A lower bound worked in full for SiS₂⁻, (5e, 4o)

The model geometry is C2v, with these bond lengths in Å: each Si–S 2.02. Angle: S1–Si–S2 134°. H is the Coulomb Hamiltonian of 5 electrons in the 4 natural orbitals of a ²A₁ CASSCF/cc-pVDZ solution, with 21 inner orbitals (10 a₁, 1 a₂, 2 b₁, 8 b₂) kept full.

Orbitals (C2v labels; main atomic weights):
1 (b₁): π(Si–S); S 3p 69%, Si 3p 31%
2 (a₂): nonbonding π; S 3p 98%
3 (a₁): mixed; Si 3p 42%, S 3p 27%
4 (b₁): π*(Si–S); Si 3p 66%, S 3p 30%

With E_pq = Σ_σ a†_pσ a_qσ, and leaving out the constant energy of the nuclei and inner orbitals, H = Σ h_pq E_pq + ½ Σ (pq|rs)(E_pq E_rs − δ_qr E_ps). The integrals below, rounded to whole millihartrees (mEh), define this finite model, whose lower bounds say nothing about the continuum. Those not related to them by permutation symmetry are zero.
h₁₁ = −1170, h₂₂ = −1113, h₃₃ = −1066, h₄₄ = −941, h₁₄ = 16
(11|11) = 280, (22|22) = 295, (33|33) = 360, (44|44) = 297, (11|22) = 281, (11|33) = 246, (11|44) = 277, (22|33) = 228, (22|44) = 265, (33|44) = 274
(12|12) = 120, (13|13) = 8, (14|14) = 54, (23|23) = 4, (24|24) = 54, (34|34) = 20
(11|14) = 6, (12|24) = 71, (13|34) = −8, (14|22) = 34, (14|33) = −32, (14|44) = −16

Enclose its lowest doublet energy E by a trial state and a certificate short enough to check.

Energy bounds are rounded outwards (lower ones down, upper ones up), and floors on eigenvalues and the certificate's constant are rounded down. Gaps come from the printed energies.

The determinant Φ with occupations |2210⟩ has E₀ = 2h₁₁ + 2h₂₂ + h₃₃ + (11|11) + (22|22) + 4(11|22) + 2(11|33) + 2(22|33) − 2(12|12) − (13|13) − (23|23) = −3237. These orthogonal functions have its spin:
E₄₂²Φ/2, with coupling to Φ (24|24) = 54, lies −2h₂₂ + 2h₄₄ − (22|22) + (44|44) − 4(11|22) + 4(11|44) − 2(22|33) + 2(33|44) + 2(12|12) − 2(14|14) + (23|23) − (34|34) = 538 above it
E₄₁²Φ/2, with coupling to Φ (14|14) = 54, lies −2h₁₁ + 2h₄₄ − (11|11) + (44|44) − 4(11|22) − 2(11|33) + 4(22|44) + 2(33|44) + 2(12|12) + (13|13) − 2(24|24) − (34|34) = 587 above it
E₄₃E₃₁Φ, with squared norm 2 and coupling to Φ h₁₄ + (11|14) − (12|24) + (13|34) + 2(14|22) + (14|33) = −21
On Φ and these, H − E₀ has the lower triangle [0; 54, 538; 54, 120, 587; −21, −71, −19, 570]. The coefficients 1, −0.08, −0.07, 0.02 give E ≤ −3237 − 8.8681/1.0121 ≤ −3245.76. Full CI, which is numerically exact, gives E ≤ −3245.871, so the correlation energy E₀ − E is 8.871 mEh.

On 5 electrons, H is a sum over pairs of K = (h + h′)/4 + v, where h and h′ act on the pair's two electrons and v is their repulsion. A doublet has on average 4 singlet and 6 triplet pairs. Each costs at least K's lowest eigenvalue for its spin (the D condition). The normalized pair 11 has 2×(−1170)/4 + 280 = −305.0, and 12 has (−1170 − 1113)/4 + 281 ± 120. Here are K's blocks, as rounded lower triangles, each with a floor on its eigenvalues that was proved by exact elimination.
Singlet 11, 14, 22, 33, 44: [−305.0; 14.1, −196.8; 120.0, 100.4, −261.5; 8.0, −11.3, 4.0, −173.0; 54.0, −17.0, 54.0, 20.0, −173.5] ≥ −420.1
Singlet 12, 24: [−169.8; 109.0, −194.5] ≥ −291.9
Singlet 13, 34: [−305.0; −36.0, −207.8] ≥ −316.9
Singlet 23: at least −312.8
Triplet 12, 24: [−409.8; 33.0, −302.5] ≥ −419.2
Triplet 13, 34: [−321.0; 20.0, −247.8] ≥ −326.2
Triplet 14: at least −304.8
Triplet 23: at least −320.8
So E ≥ −4×420.1 − 6×419.2 = −4195.6, a gap of 10706% of the correlation energy.

Holes give the Q condition. The full shell has the Fock elements F₁₁ = −1170 + 280 + 2×281 − 120 + 2×246 − 8 + 2×277 − 54 = 536, F₂₂ = −1113 + 295 + 2×281 − 120 + 2×228 − 4 + 2×265 − 54 = 552, F₃₃ = −1066 + 360 + 2×246 − 8 + 2×228 − 4 + 2×274 − 20 = 758, F₄₄ = −941 + 297 + 2×277 − 54 + 2×265 − 54 + 2×274 − 20 = 860 and F₁₄ = −53, and the energy tr(h + F) = −1584. Its 3 holes have −F for h and the same repulsion, and form 1.5 singlet and 1.5 triplet pairs.
Singlet 11, 14, 22, 33, 44: [−256.0; 46.0, −367.0; 120.0, 100.4, −257.0; 8.0, −11.3, 4.0, −398.0; 54.0, 14.8, 54.0, 20.0, −563.0] ≥ −578.2
Singlet 12, 24: [−143.0; 131.5, −387.0] ≥ −444.4
Singlet 13, 34: [−393.0; −13.5, −515.0] ≥ −516.5
Singlet 23: −423.0
Triplet 12, 24: [−383.0; 10.5, −495.0] ≥ −496.0
Triplet 13, 34: [−409.0; −2.5, −555.0] ≥ −555.1
Triplet 14: −475.0
Triplet 23: −431.0
So E ≥ −1584 − 1.5×578.2 − 1.5×555.1 ≥ −3284.0, a gap of 430%.

Subtracting squares first does better. Let γ_pq = ⟨E_pq⟩ and Γ_pq,rs = Σ_στ ⟨a†_pσ a†_qτ a_sτ a_rσ⟩ = Γ_qp,sr = Γ_rs,pq in a real state, so that ⟨H⟩ = Σ h_pq γ_pq + ½ Σ (pr|qs) Γ_pq,rs. ‖B‖² is ⟨B†B⟩ summed over any spin components, P†_pq = a†_p↑a†_q↓ + a†_q↑a†_p↓ (one term if p = q), and σ_pq = a†_p σ a_q with Pauli's matrices.
s₁ = ‖E₁₂ + 0.59E₂₁ + 0.57E₂₄ + 0.05E₄₂‖² = 0.3481γ₁₁ + 1.0025γ₂₂ + 0.3249γ₄₄ + 0.6726γ₁₄ + 1.3481Γ₁₂,₂₁ + 0.3274Γ₂₄,₄₂ + 1.18Γ₁₁,₂₂ + 0.7726Γ₁₂,₂₄ + 1.199Γ₁₄,₂₂ + 0.057Γ₂₂,₄₄
s₂ = ‖P†₂₂ + 0.66P†₁₁ + 0.57P†₁₄ + 0.15P†₄₄‖² = 2.1079 − 0.7605γ₁₁ − γ₂₂ − 0.3474γ₄₄ − 0.9234γ₁₄ + 0.2178Γ₁₁,₁₁ + 0.3249Γ₁₄,₁₄ + 0.3249Γ₁₄,₄₁ + 0.5Γ₂₂,₂₂ + 0.01125Γ₄₄,₄₄ + 0.7524Γ₁₁,₁₄ + 0.66Γ₁₁,₂₂ + 0.099Γ₁₁,₄₄ + 1.14Γ₁₄,₂₂ + 0.171Γ₁₄,₄₄ + 0.15Γ₂₂,₄₄
s₃ = ‖P†₁₂ + 0.76P†₂₄‖² = 3.1552 − γ₁₁ − 1.5776γ₂₂ − 0.5776γ₄₄ − 1.52γ₁₄ + Γ₁₂,₁₂ + Γ₁₂,₂₁ + 0.5776Γ₂₄,₂₄ + 0.5776Γ₂₄,₄₂ + 1.52Γ₁₂,₂₄ + 1.52Γ₁₂,₄₂
s₄ = ‖P†₁₄ − 0.35P†₂₂ − 0.31P†₁₁ − 0.09P†₄₄‖² = 2.2267 − 1.0961γ₁₁ − 0.1225γ₂₂ − 1.0081γ₄₄ + 0.8γ₁₄ + 0.04805Γ₁₁,₁₁ + Γ₁₄,₁₄ + Γ₁₄,₄₁ + 0.06125Γ₂₂,₂₂ + 0.00405Γ₄₄,₄₄ − 0.62Γ₁₁,₁₄ + 0.1085Γ₁₁,₂₂ + 0.0279Γ₁₁,₄₄ − 0.7Γ₁₄,₂₂ − 0.18Γ₁₄,₄₄ + 0.0315Γ₂₂,₄₄
s₅ = ‖P†₁₃ − 0.2P†₃₄‖² = 2.08 − γ₁₁ − 1.04γ₃₃ − 0.04γ₄₄ + 0.4γ₁₄ + Γ₁₃,₁₃ + Γ₁₃,₃₁ + 0.04Γ₃₄,₃₄ + 0.04Γ₃₄,₄₃ − 0.4Γ₁₃,₃₄ − 0.4Γ₁₃,₄₃
s₆ = ‖σ₂₂ − 0.07σ₄₄‖² = 3γ₂₂ + 0.0147γ₄₄ − 3Γ₂₂,₂₂ + 0.14Γ₂₄,₂₄ + 0.28Γ₂₄,₄₂ − 0.0147Γ₄₄,₄₄
s₇ = ‖σ₄₄ + 0.07σ₂₂‖² = 0.0147γ₂₂ + 3γ₄₄ − 0.0147Γ₂₂,₂₂ − 0.14Γ₂₄,₂₄ − 0.28Γ₂₄,₄₂ − 3Γ₄₄,₄₄
s₈ = ‖σ₁₄ + 0.11σ₃₃ − 0.08σ₄₁‖² = 0.0192γ₁₁ + 0.0363γ₃₃ + 3γ₄₄ − 2.0128Γ₁₄,₁₄ − 1.0064Γ₁₄,₄₁ − 0.0363Γ₃₃,₃₃ + 0.48Γ₁₁,₄₄ − 0.4048Γ₁₃,₃₄ − 0.2024Γ₁₃,₄₃

In ⟨H⟩ − 27s₁ − 122s₂ − 79.7s₃ − 42s₄ − 3.8s₅ − 4.3s₆ − 42.6s₇ − 25s₈, these coefficients change:
constant: −2.1079×122 − 3.1552×79.7 − 2.2267×42 − 2.08×3.8 ≥ −610.06
γ₁₁: −1170 − 0.3481×27 + 0.7605×122 + 79.7 + 1.0961×42 + 3.8 − 0.0192×25 ≈ −957.56
γ₂₂: −1113 − 1.0025×27 + 122 + 1.5776×79.7 + 0.1225×42 − 3×4.3 − 0.0147×42.6 ≈ −900.71
γ₃₃: −1066 + 1.04×3.8 − 0.0363×25 ≈ −1062.96
γ₄₄: −941 − 0.3249×27 + 0.3474×122 + 0.5776×79.7 + 1.0081×42 + 0.04×3.8 − 0.0147×4.3 − 3×42.6 − 3×25 ≈ −1021.73
γ₁₄: 32 − 0.6726×27 + 0.9234×122 + 1.52×79.7 − 0.8×42 − 0.4×3.8 ≈ 212.52
Γ₁₁,₁₁: 140 − 0.2178×122 − 0.04805×42 ≈ 111.41
Γ₁₂,₁₂: 281 − 79.7 = 201.3
Γ₁₂,₂₁: 120 − 1.3481×27 − 79.7 ≈ 3.9
Γ₁₃,₁₃: 246 − 3.8 = 242.2
Γ₁₃,₃₁: 8 − 3.8 = 4.2
Γ₁₄,₁₄: 277 − 0.3249×122 − 42 + 2.0128×25 ≈ 245.68
Γ₁₄,₄₁: 54 − 0.3249×122 − 42 + 1.0064×25 ≈ −2.48
Γ₂₂,₂₂: 147.5 − 0.5×122 − 0.06125×42 + 3×4.3 + 0.0147×42.6 ≈ 97.45
Γ₂₄,₂₄: 265 − 0.5776×79.7 − 0.14×4.3 + 0.14×42.6 ≈ 224.33
Γ₂₄,₄₂: 54 − 0.3274×27 − 0.5776×79.7 − 0.28×4.3 + 0.28×42.6 ≈ 9.85
Γ₃₃,₃₃: 180 + 0.0363×25 ≈ 180.91
Γ₃₄,₃₄: 274 − 0.04×3.8 ≈ 273.85
Γ₃₄,₄₃: 20 − 0.04×3.8 ≈ 19.85
Γ₄₄,₄₄: 148.5 − 0.01125×122 − 0.00405×42 + 0.0147×4.3 + 3×42.6 ≈ 274.82
Γ₁₁,₁₄: 12 − 0.7524×122 + 0.62×42 ≈ −53.75
Γ₁₁,₂₂: 120 − 1.18×27 − 0.66×122 − 0.1085×42 ≈ 3.06
Γ₁₁,₄₄: 54 − 0.099×122 − 0.0279×42 − 0.48×25 ≈ 28.75
Γ₁₂,₂₄: 142 − 0.7726×27 − 1.52×79.7 ≈ 0
Γ₁₂,₄₂: 68 − 1.52×79.7 ≈ −53.14
Γ₁₃,₃₄: −16 + 0.4×3.8 + 0.4048×25 = −4.36
Γ₁₃,₄₃: −64 + 0.4×3.8 + 0.2024×25 = −57.42
Γ₁₄,₂₂: 142 − 1.199×27 − 1.14×122 + 0.7×42 ≈ −0.05
Γ₁₄,₄₄: −32 − 0.171×122 + 0.18×42 ≈ −45.3
Γ₂₂,₄₄: 54 − 0.057×27 − 0.15×122 − 0.0315×42 ≈ 32.84
Sharing each, unrounded, among its equal moments gives new integrals, and a new K.
Singlet 11, 14, 22, 33, 44: [−255.96; −0.44, −251.62; 3.06, −0.04, −255.45; 8.00, −11.31, 4.00, −169.66; 28.75, 5.53, 32.84, 20.00, 38.78] ≥ −259.39
Singlet 12, 24: [−259.37; −0.01, −246.43] ≥ −259.38
Singlet 13, 34: [−258.73; −4.33, −227.47] ≥ −259.32
Singlet 23: at least −258.92
Triplet 12, 24: [−267.17; 0.01, −266.13] ≥ −267.18
Triplet 13, 34: [−267.13; −0.03, −267.17] ≥ −267.20
Triplet 14: at least −246.67
Triplet 23: at least −266.92
So E ≥ −610.06 − 4×259.39 − 6×267.20 = −3250.82, a gap of 56%, and with the short trial state −3250.82 ≤ E ≤ −3245.76.

What each square buys, with the weights optimized afresh each time:
square | E ≥ with those up to it | E ≥ with all but it
s₁ | −3421.1 | −3314.1
s₂ | −3388.0 | −3391.6
s₃ | −3332.0 | −3364.9
s₄ | −3298.4 | −3291.5
s₅ | −3285.0 | −3255.7
s₆ | −3270.7 | −3283.0
s₇ | −3266.0 | −3267.8
s₈ | −3249.8 | −3266.0

A semidefinite program over all squares of aa, a†a† and a†a (DQG) certifies −3246.400 (a gap of 6.0%, in 0.07 s). Adding T1 and T2′, the sums of two squares of cubic operators whose three-electron terms cancel, gives −3245.872 (exact but for rounding).